Entropy of a five-state model with exclusions on the square lattice

Each site of the infinite square lattice is in one of the states a, b, c, d, e. Nearest neighbours may not form the pairs ae, be, ce, dd or ee, in either order. All allowed configurations have weight 1. Bound κ = lim Z^(1/N), where Z sums these weights on a rectangle of N sites with free boundaries. The entropy per site is ln κ.

Bounds are rounded outwards (lower ones down, upper ones up), and the gaps between them come from the printed numbers.

Let λₙ and μₙ be the growth factors of Z per row on an open strip and on a cylinder, with rows of n sites. Building Z column by column instead uses a matrix S that is symmetric, because the weights are mirror symmetric. Rayleigh's principle for S, with half of a strip as trial vector, gives κ^(n−m) ≥ λₙ/λₘ for odd m < n, and tr Sⁿ gives κⁿ ≤ μₙ for even n (Calkin–Wilf).

Each growth factor is the top eigenvalue of a transfer matrix T. Rows equivalent under spatial symmetry, exchanging b with c or exchanging a with b form one class, as do those joined by a slash, which continue alike. Entry (i, j) sums the weights of all rows of class j that can follow one of class i. Rows that are forbidden, or that nothing can follow, are left out.

Strip of 1, on a, d, e: T = [3 1 0; 3 0 1; 0 1 0] has the characteristic factor x³ − 3x² − 4x + 3, so λ₁ ≈ 3.8385.
Strip of 2, on aa/ab, ad, de: T = [9 6 0; 9 3 1; 0 3 1] has the characteristic factor x³ − 13x² − 18x + 54, so λ₂ ≈ 14.010. Closing it changes nothing, so μ₂ = λ₂.
Strip of 3, on aaa/aab/aba/abc, aad/abd, ada/adb, ade, dad, ded, ede: T = [27 18 9 0 3 0 0; 27 9 9 3 0 0 0; 27 18 0 0 3 1 0; 0 9 0 0 3 1 0; 27 0 9 6 0 0 1; 0 0 9 6 0 0 1; 0 0 0 0 3 1 0] maps (252, 208, 215, 47, 175, 43, 11) to (13008, 10752, 11116, 2440, 9032, 2228, 568), so 9032/175 ≤ λ₃ ≤ 2440/47. Numerically, λ₃ ≈ 51.651.
Cylinder of 3, on aaa/aab/abc, aad/abd: T = [27 27; 27 18], so μ₃ = (45 + 9√37)/2 ≈ 49.872.
Strip of 4, on aaaa/aaab/aaba/aabb/aabc/abab/abac/abba/abbc/abca, aaad/aabd/abad/abbd/abcd, aada/aadb/abda/abdb/abdc, aade/abde, adad/adbd, aded, daad/dabd, dade, dede: T = [81 54 54 0 18 0 9 0 0; 81 27 54 9 9 0 0 3 0; 81 54 27 0 9 3 9 0 0; 0 27 0 0 9 3 9 0 0; 81 27 27 9 9 3 0 3 1; 0 0 27 9 9 3 0 3 1; 81 0 54 18 0 0 0 0 0; 0 27 0 0 9 3 0 3 1; 0 0 0 0 9 3 0 3 1] maps (231, 191, 196, 43, 164, 39, 158, 36, 9) to (43983, 36423, 37332, 8172, 31257, 7389, 30069, 6867, 1710), so 7389/39 ≤ λ₄ ≤ 6867/36. Numerically, λ₄ ≈ 190.49.
Cylinder of 4, on aaaa/aaab/aabb/aabc/abab/abac, aaad/aabd/abad/abcd, adad/adbd, aded, dede: T = [81 108 18 0 0; 81 81 9 3 0; 81 54 9 6 1; 0 27 9 6 1; 0 0 9 6 1] maps (25, 21, 18, 4, 1) to (4617, 3900, 3346, 754, 187), so 4617/25 ≤ μ₄ ≤ 754/4. Numerically, μ₄ ≈ 185.23.

Each eigenvalue lies between a Rayleigh quotient and the largest ratio (Tv)ᵢ/vᵢ of a positive vector (Collatz–Wielandt), and what follows uses those enclosures unrounded, or the exact values. The table takes the best m, and gives the least gap so far in ln κ over the entropy, Δ ≈ 1.31 per site. The time at n = 5 includes finding μ₅.
n | m | κ ≥ | κ ≤ | gap/Δ | time
2 | 1 | 3.6498 | 3.7430 | 1.9% | <0.01 s
3 | 1 | 3.6682 | – | 1.5% | <0.01 s
4 | 3 | 3.6879 | 3.6892 | 0.027% | 0.02 s
5 | 3 | 3.6880 | – | 0.025% | 0.09 s
6 | 5 | 3.688079 | 3.688113 | 0.00070% | 0.6 s
7 | 5 | 3.688079 | – | 0.00070% | 0.6 s
8 | 7 | 3.6880796 | 3.6880809 | 2.7×10⁻⁵% | 17 s

Parity matters here: μ₃^(1/3) = 3.6809 is below κ.

Altogether 1.30510588 ≤ ln κ ≤ 1.30510625. With activities exp(∓0.002) for state d, μ₈ gives κ ≤ 3.6870263 and κ ≤ 3.6891369. By convexity, with κ ≥ 3.6880796, its share ρ of the sites obeys 0.14281 ≤ ρ ≤ 0.14332.